A sum of squares for six Majorana fermions with eight couplings

The γᵢ are Hermitian, with γᵢγⱼ + γⱼγᵢ = 2δᵢⱼ, and act on 8 states, of both fermion parities. A string is a Hermitian product such as iγ₁γ₂, and squares to 1. Enclose the lowest eigenvalue E₀ of
  (a) H = −iγ₁γ₃ + 2iγ₃γ₄ − γ₁γ₂γ₃γ₄ + 3γ₁γ₂γ₅γ₆ + 2γ₁γ₃γ₄γ₅ − 2γ₁γ₃γ₄γ₆ + 2γ₁γ₃γ₅γ₆ + γ₂γ₃γ₄γ₆
  (b) H = iγ₁γ₃ + iγ₃γ₄ − γ₁γ₂γ₃γ₄ − γ₁γ₂γ₅γ₆ − γ₁γ₃γ₄γ₅ − γ₁γ₃γ₄γ₆ − γ₁γ₃γ₅γ₆ − γ₂γ₃γ₄γ₆

Bounds are rounded outwards (lower ones down, upper ones up). Unless stated otherwise, percentages come from the rounded numbers as printed.

(a) Giving each term its own lowest eigenvalue, E₀ ≥ −14. The aim is to write the energy as a constant plus squares A†A, whose means cannot be negative. Take
  A₁ = 1 + 3γ₁γ₃γ₅γ₆ − 3γ₂γ₃ + γ₄γ₆ + iγ₁γ₂
    A₁†A₁ = 21 + 6γ₁γ₃γ₅γ₆ + 2iγ₁γ₂ + 18γ₁γ₂γ₅γ₆ + 6γ₁γ₃γ₄γ₅ + 6γ₂γ₃γ₄γ₆ − 6iγ₁γ₃
  A₂ = 4iγ₁γ₃ + γ₂γ₃ − 4γ₁γ₄ − 2γ₃γ₄γ₅γ₆
    A₂†A₂ = 37 − 8iγ₁γ₂ + 32iγ₃γ₄ + 8γ₁γ₂γ₃γ₄ + 4γ₂γ₄γ₅γ₆ + 16γ₁γ₃γ₅γ₆
  A₃ = 3γ₁ + 4γ₁γ₂γ₅ + 8γ₃γ₄γ₅ − γ₁γ₄γ₆ − 6γ₁γ₅γ₆
    A₃†A₃ = 126 + 48γ₁γ₃γ₄γ₅ − 64γ₁γ₂γ₃γ₄ − 8γ₂γ₄γ₅γ₆ + 16γ₁γ₃γ₅γ₆ − 96γ₁γ₃γ₄γ₆
Let W = 8A₁†A₁ + 2A₂†A₂ + A₃†A₃, and compare it with the energy term by term:
operator | coefficient in W | in 48H
iγ₁γ₃ | 8·(−6) = −48 | −48
iγ₃γ₄ | 2·32 = 64 | 96
γ₁γ₂γ₃γ₄ | 2·8 − 64 = −48 | −48
γ₁γ₂γ₅γ₆ | 8·18 = 144 | 144
γ₁γ₃γ₄γ₅ | 8·6 + 48 = 96 | 96
γ₁γ₃γ₄γ₆ | −96 | −96
γ₁γ₃γ₅γ₆ | 8·6 + 2·16 + 16 = 96 | 96
γ₂γ₃γ₄γ₆ | 8·6 = 48 | 48
iγ₁γ₂ | 8·2 + 2·(−8) = 0 | 0
γ₂γ₄γ₅γ₆ | 2·4 − 8 = 0 | 0
1 | 8·21 + 2·37 + 126 = 368 | 0
So 48H = W − 368 + 32iγ₃γ₄. As ⟨W⟩ ≥ 0 and no string's mean exceeds 1 in size, E₀ ≥ (−368 − 32)/48 = −25/3 ≥ −8.3334.

For an upper bound, start from the state with iγ₃γ₄ = −1, iγ₂γ₅ = iγ₁γ₆ = 1. With c = cos θ and s = sin θ, U = exp(iθG/2) has U†PU = cP + i·sPG if P anticommutes with G. Apply U in turn for
  G = iγ₂γ₃, c₁ = 24/25, s₁ = 7/25
  G = iγ₁γ₂, c₂ = 12/13, s₂ = 5/13
  G = iγ₂γ₆, c₃ = 12/13, s₃ = −5/13
  G = iγ₁γ₄, c₄ = 24/25, s₄ = −7/25
Only products of the fixed strings have nonzero means in the starting state, so ⟨iγ₁γ₃⟩ = −c₁s₄ = 168/625, ⟨iγ₃γ₄⟩ = ⟨γ₁γ₂γ₅γ₆⟩ = −c₁c₄ = −576/625, ⟨γ₁γ₂γ₃γ₄⟩ = −c₁c₂s₃ = 288/845, ⟨γ₁γ₃γ₄γ₅⟩ = −s₂ = −5/13, ⟨γ₁γ₃γ₄γ₆⟩ = c₁c₂c₃ = 3456/4225, ⟨γ₁γ₃γ₅γ₆⟩ = −s₁c₂c₃c₄ − c₂s₃s₄ = −34692/105625, ⟨γ₂γ₃γ₄γ₆⟩ = c₁s₂c₄ = 576/1625. This gives ⟨H⟩ = −168/625 + 2·(−576/625) − 288/845 + 3·(−576/625) + 2·(−5/13) − 2·(3456/4225) + 2·(−34692/105625) + 576/1625 ≤ −7.9252.

Hence −8.3334 ≤ E₀ ≤ −7.9252, a gap of 5.2% of the trial energy's depth below the spectrum's mean (at 0). Numerically (uncertified) E₀ ≈ −8.0143, so the lower bound has 78% of the slack. Of the unrounded lower bound's slack in the ground state, in shares rounded to add up, the squares in turn hold 53%, 21%, 5%, and the leftover terms 21%.

(b) Term by term, E₀ ≥ −8. Take
  A₁ = 2γ₁γ₂γ₃γ₄ − 3γ₂γ₃ − 6iγ₁γ₂ + iγ₄γ₅ − 4iγ₅γ₆ + iγ₁γ₄γ₅γ₆
    A₁†A₁ = 67 + 24iγ₃γ₄ − 10iγ₁γ₂γ₃γ₄γ₅γ₆ + 36iγ₁γ₃ + 12γ₁γ₂γ₄γ₅ − 48γ₁γ₂γ₅γ₆ − 12γ₂γ₄γ₅γ₆
  A₂ = 3γ₃ − γ₁γ₂γ₄ + γ₁γ₄γ₅ + γ₁γ₄γ₆ + γ₂γ₄γ₆ + γ₁γ₅γ₆
    A₂†A₂ = 14 − 6γ₁γ₂γ₃γ₄ − 6γ₁γ₃γ₄γ₅ − 6γ₁γ₃γ₄γ₆ − 6γ₂γ₃γ₄γ₆ − 6γ₁γ₃γ₅γ₆ + 2γ₂γ₄γ₅γ₆ + 2γ₁γ₂γ₅γ₆ − 2γ₁γ₂γ₄γ₅
Let W = A₁†A₁ + 6A₂†A₂:
operator | in W | in 36H
iγ₁γ₃ | 36 | 36
iγ₃γ₄ | 24 | 36
γ₁γ₂γ₃γ₄ | 6·(−6) = −36 | −36
γ₁γ₂γ₅γ₆ | −48 + 6·2 = −36 | −36
γ₁γ₃γ₄γ₅ | 6·(−6) = −36 | −36
γ₁γ₃γ₄γ₆ | 6·(−6) = −36 | −36
γ₁γ₃γ₅γ₆ | 6·(−6) = −36 | −36
γ₂γ₃γ₄γ₆ | 6·(−6) = −36 | −36
iγ₁γ₂γ₃γ₄γ₅γ₆ | −10 | 0
γ₁γ₂γ₄γ₅ | 12 + 6·(−2) = 0 | 0
γ₂γ₄γ₅γ₆ | −12 + 6·2 = 0 | 0
1 | 67 + 6·14 = 151 | 0
So 36H = W − 151 + 12iγ₃γ₄ + 10iγ₁γ₂γ₃γ₄γ₅γ₆. Thus E₀ ≥ (−151 − 12 − 10)/36 = −173/36 ≥ −4.8056.

For an upper bound, start from the state with iγ₁γ₂ = 1, iγ₃γ₄ = iγ₅γ₆ = −1. Apply U in turn for
  G = iγ₂γ₅, c₁ = 3/5, s₁ = 4/5
  G = iγ₂γ₆, c₂ = 21/29, s₂ = 20/29
  G = iγ₁γ₄, c₃ = 40/41, s₃ = 9/41
  G = iγ₂γ₃, c₄ = 40/41, s₄ = 9/41
Then ⟨iγ₁γ₃⟩ = −s₃c₄ + c₁c₂c₃s₄ = −144/1189, ⟨iγ₃γ₄⟩ = −c₃c₄ − c₁c₂s₃s₄ = −5783/5945, ⟨γ₁γ₂γ₃γ₄⟩ = c₁c₂ = 63/145, ⟨γ₁γ₂γ₅γ₆⟩ = c₃c₄ + c₁c₂s₃s₄ = 5783/5945, ⟨γ₁γ₃γ₄γ₅⟩ = s₁c₄ = 32/41, ⟨γ₁γ₃γ₄γ₆⟩ = c₁s₂c₄ = 480/1189, ⟨γ₁γ₃γ₅γ₆⟩ = −c₁c₂s₃c₄ + c₃s₄ = 144/1189, ⟨γ₂γ₃γ₄γ₆⟩ = s₁c₃ = 32/41. This gives ⟨H⟩ = −144/1189 − 5783/5945 − 63/145 − 5783/5945 − 32/41 − 480/1189 − 144/1189 − 32/41 ≤ −4.5868.

Hence −4.8056 ≤ E₀ ≤ −4.5868, a gap of 4.8% of the trial energy's depth below the spectrum's mean (at 0). Numerically E₀ ≈ −4.6213, so the lower bound has 84% of the slack. The squares hold 17%, 74%, and the leftover terms 9%.